Free energy of the four-state Potts antiferromagnet on the square lattice with two types of bond

The infinite square lattice has sites A, B, C and D in each cell (x,y). With a bare letter meaning cell 0, the bonds of type 1 are the translates of A–B, A–B(−1,0), A–C and A–C(0,−1); those of type 2 are the translates of B–D, B–D(0,−1), C–D and C–D(−1,0). Each site has one of the colours a, b, c, d, and δᵢⱼ is 1 for equal colours and 0 otherwise. The Boltzmann weight has a factor (1/2)^δᵢⱼ for each bond of type 1 and (1/5)^δᵢⱼ for each bond of type 2. Z sums these weights on a box of N sites with free boundaries. Bound p = lim (ln Z)/N, which is −βf per site.

Bounds are rounded outwards (lower ones down, upper ones up). Gaps and percentages come from the printed numbers.

Give the states a, b, c, d independent probabilities (1/7, 1/7, 5/14, 5/14) on A; (5/12, 5/12, 1/12, 1/12) on B and C; (1/18, 1/18, 4/9, 4/9) on D. By Gibbs–Bogoliubov, p is at least any state's entropy plus its mean log weight, here 1.1552 + (5/28) ln(1/2) + (13/108) ln(1/5), so p ≥ 0.8376.

Order the sites by y, then x, then letter, and write the weight as a product of one factor W per site, which depends on that site and on a few earlier ones, its shield. Summing over the last site turns its W into a number R(shield), and so on backwards, so each site multiplies Z by between min R and max R. Moving a positive factor from some sites in one W to their translates in another leaves p unchanged, and can make R more even. Each site is numbered 0, and its shield 1, 2, … is the first k of its list.
A: B(−1,0), C(0,−1), D(−1,0), D(0,−1), C(1,−1), D(1,−1), C(2,−1)
B: A, D(0,−1), C(1,−1), D(−1,0), D(1,−1), C(2,−1), D(2,−1)
C: A, D(−1,0), B, C(1,−1), D(1,−1), C(−1,0), D(−2,0)
D: C, B, C(1,−1), D(1,−1), D(−1,0), C(2,−1), D(2,−1)
Shield states are listed up to permuting the colours.

With nothing moved, only the sites that interact with site 0 matter.
A: W = (1/2)^(δ₀₁ + δ₀₂), so R(aa) = 1/4 + 3 = 13/4, R(ab) = 2×1/2 + 2 = 3.
B: W = (1/2)^δ₀₁ · (1/5)^δ₀₂, so R(aa) = 1/10 + 3 = 31/10, R(ab) = 1/2 + 1/5 + 2 = 27/10.
C: W = (1/2)^δ₀₁ · (1/5)^δ₀₂, so R(aa) = 1/10 + 3 = 31/10, R(ab) = 1/2 + 1/5 + 2 = 27/10.
D: W = (1/5)^(δ₀₁ + δ₀₂), so R(aa) = 1/25 + 3 = 76/25, R(ab) = 2×1/5 + 2 = 12/5.
Hence 3 × 27/10 × 27/10 × 12/5 ≤ e^(4p) ≤ 13/4 × 31/10 × 31/10 × 76/25, and 0.990 ≤ p ≤ 1.139.

At k = 3, move factors from 1,2 of A to 0,3 of B; 1,3 of A to 2,0 of D; 1,2 of C to 0,3 of A and 1,2 of D to 0,3 of C.
A: W = (1/2)^(δ₀₁ + δ₀₂) · (12/13)^δ₁₂ · (83/82)^δ₁₃ · (8/7)^δ₀₃, so R(aaa) = 0.2670 + 3×0.9343 ≈ 3.070, R(aab) = 0.231 + 1.055 + 2×0.923 = 3.132, R(aba) = 0.5784 + 0.5061 + 2×1.0122 ≈ 3.109, R(abb) = 0.500 + 0.571 + 2 = 3.071, R(abc) = 2×0.500 + 1.143 + 1 = 3.143.
B: W = (1/2)^δ₀₁ · (1/5)^δ₀₂ · (13/12)^δ₀₃, so R(aaa) = 13/120 + 3 = 373/120, R(aab) = 1/10 + 13/12 + 2 = 191/60, R(aba) = 13/24 + 1/5 + 2 = 329/120, R(abb) = 1/2 + 13/60 + 2 = 163/60, R(abc) = 1/2 + 1/5 + 13/12 + 1 = 167/60.
C: W = (1/2)^δ₀₁ · (1/5)^δ₀₂ · (7/8)^δ₁₂ · (14/11)^δ₀₃, so R(aaa) = 49/440 + 3×7/8 = 301/110, R(aab) = 7/80 + 49/44 + 2×7/8 = 2597/880, R(aba) = 7/11 + 1/5 + 2 = 156/55, R(abb) = 1/2 + 14/55 + 2 = 303/110, R(abc) = 1/2 + 1/5 + 14/11 + 1 = 327/110.
D: W = (1/5)^(δ₀₁ + δ₀₂) · (82/83)^δ₀₂ · (11/14)^δ₁₂, so R(aaa) = R(aab) = 0.0310 + 3×0.7857 ≈ 2.388, R(aba) = R(abb) = R(abc) = 0.200 + 0.198 + 2 = 2.398.
Hence, rounding outwards, 3.069 × 163/60 × 301/110 × 2.388 ≤ e^(4p) ≤ 3.143 × 191/60 × 327/110 × 2.398, and 0.999 ≤ p ≤ 1.067.

At k = 4, move factors from 1,2 of A to 0,3 of B; 1,3 of A to 2,0 of D; 1,2 of B to 0,4 of A; 1,2 of C to 0,3 of A; 1,3 of C to 1,0 of B; 2,3 of C to 4,0 of B and 1,2 of D to 0,3 of C.
A: W = (1/2)^(δ₀₁ + δ₀₂) · (13/14)^δ₁₂ · (52/51)^δ₁₃ · (15/13)^(δ₀₃ + δ₀₄), so R(aaaa) = 751/238, R(aaab) = 2327/714, R(aaba) = 179/56, R(aabb) = 2421/728, R(aabc) = 185/56, R(abaa) = 2140/663, R(abab) = 164/51, R(abac) = 56/17, R(abba) = 2×15/26 + 2 = 41/13, R(abbb) = 535/169, R(abbc) = R(abca) = R(abcb) = 42/13, R(abcc) = 2×1/2 + 225/169 + 1 = 563/169, R(abcd) = 43/13.
B: W = (1/2)^δ₀₁ · (1/5)^δ₀₂ · (14/13)^δ₀₃ · (13/15)^δ₁₂ · (29/30)^δ₀₁ · (16/17)^δ₀₄, so R(aaaa) = 2.685, R(aaab) = 0.0902 + 0.8157 + 2×0.8667 ≈ 2.639, R(aaba) = 2.746, R(aabb) = 2.696, R(aabc) = 2.699, R(abaa) = 2.690, R(abab) = 2.709, R(abac) = 2.662, R(abba) = 2.670, R(abbb) = 2.686, R(abbc) = 2.640, R(abca) = 2.732, R(abcb) = 0.483 + 0.188 + 1.077 + 1 = 2.748, R(abcc) = 2.697, R(abcd) = 2.701.
C: W = (1/2)^δ₀₁ · (1/5)^δ₀₂ · (13/15)^δ₁₂ · (30/29)^δ₁₃ · (17/16)^δ₂₃ · (14/11)^δ₀₃, so R(aaaa) = R(aaab) = 0.1212 + 3×0.9526 = 2.979, R(aaba) = R(aabb) = R(aabc) = 0.0867 + 1.1030 + 2×0.8667 ≈ 2.923, R(abaa) = R(abab) = R(abac) = 0.6583 + 0.2069 + 2×1.0345 ≈ 2.934, R(abba) = R(abbb) = R(abbc) = 0.531 + 0.270 + 2×1.063 = 2.927, and otherwise R = 2.973.
D: W = (1/5)^(δ₀₁ + δ₀₂) · (51/52)^δ₀₂ · (11/14)^δ₁₂, so R(aaaa) = R(aaab) = R(aaba) = R(aabb) = R(aabc) = 0.0308 + 3×0.7857 ≈ 2.388, and otherwise R = 2.396.
Hence, rounding outwards, 41/13 × 2.639 × 2.923 × 2.387 ≤ e^(4p) ≤ 563/169 × 2.749 × 2.979 × 2.397, and 1.015 ≤ p ≤ 1.046.

Next, arbitrary moved factors are optimized for each side separately, the lower one by a local search. The upper bound is then the Markov entropy decomposition, which replaces the entropy per site by that of a site given its shield. Gaps are relative to Δ = p − 0.8106, the gain over uniformly random states, which is 0.223 at the midpoint of the best bounds.
k | shield states | p ≥ | p ≤ | gap/Δ | time
2 | 8 | 0.990 | 1.139 | 67% | 0.2 s
3 | 20 | 1.009 | 1.065 | 25% | 0.3 s
4 | 60 | 1.026 | 1.037 | 4.9% | 0.4 s
5 | 204 | 1.0326 | 1.0351 | 1.1% | 2 s
6 | 748 | 1.0331 | 1.0343 | 0.54% | 8 s
7 | 2,860 | 1.03338 | 1.03395 | 0.26% | 2 s

The Bethe approximation, 1.0296, lies 1.7% of Δ below the best lower bound. At k = 5, the upper bound is 1.139 with nothing moved, no better with one-site factors, 1.0377 with pairs and 1.0351 with triples, as with all factors.

The local distribution that attains the k = 7 upper bound has, uncertified, ⟨δᵢⱼ⟩ = 0.133 on type 1 and ⟨δᵢⱼ⟩ = 0.060 on type 2, against 0.179 and 0.120 in the product state. With the weight (1/5)^(δᵢⱼ) changed to w^(δᵢⱼ), w = 2/11 gives p ≤ 1.02853 and w = 11/50 gives p ≤ 1.03989. As p is convex in ln w, with slope ⟨δᵢⱼ⟩ on type 2, chords to p ≥ 1.03338 prove 0.050 ≤ ⟨δᵢⱼ⟩ ≤ 0.069, averaged over bonds of type 2.